A parabolic quantum dot with Rashba coupling in a magnetic field

An electron in the continuum plane has H = ½π² + ½r² + 1.5(σ_xπ_y − σ_yπ_x), with π = p + 0.75(−y, x) for a field B = 1.5, Pauli matrices σ and ħ = m = e = 1. Enclose E, the second level with J = L_z + σ_z/2 = 3/2.

Bounds, including intermediate ones, are rounded outwards (lower ones down, upper ones up). Relative gaps and percentages come from the printed numbers.

The Fock–Darwin frequencies are Ω = √(1 + 0.5625) = 1.25 and Ω ± B/2 = 2 and 0.5. With n₊ and n₋ circular quanta, L_z = n₊ − n₋ and the energy is 1.25 + 2n₊ + ½n₋. The coupling raises n₊ while turning ↑ to ↓, with the squared element (1.5·2)²(n₊ + 1)/1.25 = 7.2(n₊ + 1), and raises n₋ while turning ↓ to ↑, with 0.45(n₋ + 1). The sector is a chain with energies aᵢ and bonds bᵢ from i to i + 1:
i | n₊, n₋, spin | aᵢ | bᵢ²
0 | 1, 0, ↑ | 3.25 | 14.4
1 | 2, 0, ↓ | 5.25 | 0.45
2 | 2, 1, ↑ | 5.75 | 21.6
3 | 3, 1, ↓ | 7.75 | 0.9
4 | 3, 2, ↑ | 8.25 | 28.8
5 | 4, 2, ↓ | 10.25 | 1.35
6 | 4, 3, ↑ | 10.75 | 36
7 | 5, 3, ↓ | 12.75 | 1.8
8 | 5, 4, ↑ | 13.25 | 43.2
9 | 6, 4, ↓ | 15.25 | 2.25
10 | 6, 5, ↑ | 15.75 | 50.4
11 | 7, 5, ↓ | 17.75 | 2.7

Cutting the chain gives upper bounds. For lower bounds, Cauchy–Schwarz trades each bond b of the tail for shifts −w and −b²/w of its two sites. If the tail then stays above ε, there are at most as many levels below ε as negative pivots dᵢ = aᵢ − ε − bᵢ²/dᵢ₊₁.

Keep 5 sites, with w alternating between 3.6 and 0.26 from b₄ on. Site 5 becomes 10.25 − 0.26 − 28.8/3.6 ≥ 1.990, and site 6 becomes 10.75 − 3.6 − 1.35/0.26 ≥ 1.957. Every two sites these rise by 0.50 and 0.77. At ε = 1.900:
  d₄ = 6.35 − 3.6 ≈ 2.75
  d₃ = 5.85 − 0.9/2.75 ≈ 5.522727
  d₂ = 3.85 − 21.6/5.522727 ≈ −0.061111
  d₁ = 3.35 + 0.45/0.061111 ≈ 10.7136
  d₀ = 1.35 − 14.4/10.7136 ≈ 0.0059
With one negative pivot, E ≥ 1.900. The plain cut at ε = 1.973 has
  d₄ = 6.277
  d₃ = 5.777 − 0.9/6.277 ≈ 5.633619
  d₂ = 3.777 − 21.6/5.633619 ≈ −0.057125
  d₁ = 3.277 + 0.45/0.057125 ≈ 11.154
  d₀ = 1.277 − 14.4/11.154 ≈ −0.014
With two negative pivots, E ≤ 1.973.

Keep 10 sites, with w alternating between 0.22 and 3.3 from b₉ on. Site 10 becomes 15.75 − 3.3 − 2.25/0.22 ≥ 2.22272727, and site 11 becomes 17.75 − 0.22 − 50.4/3.3 ≥ 2.25727272. Every two sites these rise by 0.45 and 0.32. At ε = 1.90219684:
  d₉ = 13.34780316 − 0.22 ≈ 13.1278032
  d₈ = 11.34780316 − 43.2/13.1278032 ≈ 8.0570774
  d₇ = 10.84780316 − 1.8/8.0570774 ≈ 10.62439709
  d₆ = 8.84780316 − 36/10.62439709 ≈ 5.459375591
  d₅ = 8.34780316 − 1.35/5.459375591 ≈ 8.100522134
  d₄ = 6.34780316 − 28.8/8.100522134 ≈ 2.792476784
  d₃ = 5.84780316 − 0.9/2.792476784 ≈ 5.5255086274
  d₂ = 3.84780316 − 21.6/5.5255086274 ≈ −0.0613392297
  d₁ = 3.34780316 + 0.45/0.0613392297 ≈ 10.6840544
  d₀ = 1.34780316 − 14.4/10.6840544 ≈ 0.00000021
With one negative pivot, E ≥ 1.90219684. The plain cut at ε = 1.90219726 has
  d₉ = 13.34780274
  d₈ = 11.34780274 − 43.2/13.347803 ≈ 8.111315
  d₇ = 10.84780274 − 1.8/8.111315 ≈ 10.6258905
  d₆ = 8.84780274 − 36/10.6258905 ≈ 5.4598514
  d₅ = 8.34780274 − 1.35/5.4598514 ≈ 8.100543263
  d₄ = 6.34780274 − 28.8/8.100543263 ≈ 2.792485638
  d₃ = 5.84780274 − 0.9/2.792485638 ≈ 5.5255092292
  d₂ = 3.84780274 − 21.6/5.5255092292 ≈ −0.0613392239
  d₁ = 3.34780274 + 0.45/0.0613392239 ≈ 10.68405467
  d₀ = 1.34780274 − 14.4/10.68405467 ≈ −0.00000017
With two negative pivots, E ≤ 1.90219726.

In exact arithmetic, with gaps relative to the oscillator energy 1.25:
sites | first w | lower | upper | relative gap | seconds
2 | 0.91 | 1.3 | 8.2 | 5.5 | 0.04
3 | 4 | 1.8 | 5.7 | 3.1 | 0.04
4 | 0.33 | 1.89 | 2.03 | 0.11 | 0.04
5 | 3.6 | 1.900 | 1.973 | 0.058 | 0.04
6 | 0.25 | 1.9021 | 1.9066 | 0.0036 | 0.04
8 | 0.23 | 1.902195 | 1.902256 | 4.9e-5 | 0.05
10 | 0.22 | 1.90219684 | 1.90219726 | 3.4e-7 | 0.04
12 | 0.21 | 1.9021968630 | 1.9021968647 | 1.4e-9 | 0.04

The eigenstate's weights on sites 0 to 9 are about 0.0349, 0.0044, 0.5258, 0.3720, 0.0429, 0.0188, 8.5e-4, 2.7e-4, 7.5e-6 and 1.9e-6 (uncertified). They give ⟨σ_z⟩ ≈ 0.209. Second-order perturbation theory from site 1 gives 5.25 + 14.4/2 − 0.45/0.5 ≈ 11.550, which is above the best upper bound by 772% of 1.25.

The lowest level at six values of J:
J | without the coupling | lower | upper
3/2 | 3.25 | 0.25870 | 0.25871
1/2 | 1.25 | −0.68426 | −0.68425
−1/2 | 1.25 | −0.41748 | −0.41747
−3/2 | 1.75 | −0.10696 | −0.10695
−5/2 | 2.25 | 0.22908 | 0.22909
−7/2 | 2.75 | 0.58241 | 0.58242
Of these, J = 1/2 is the lowest.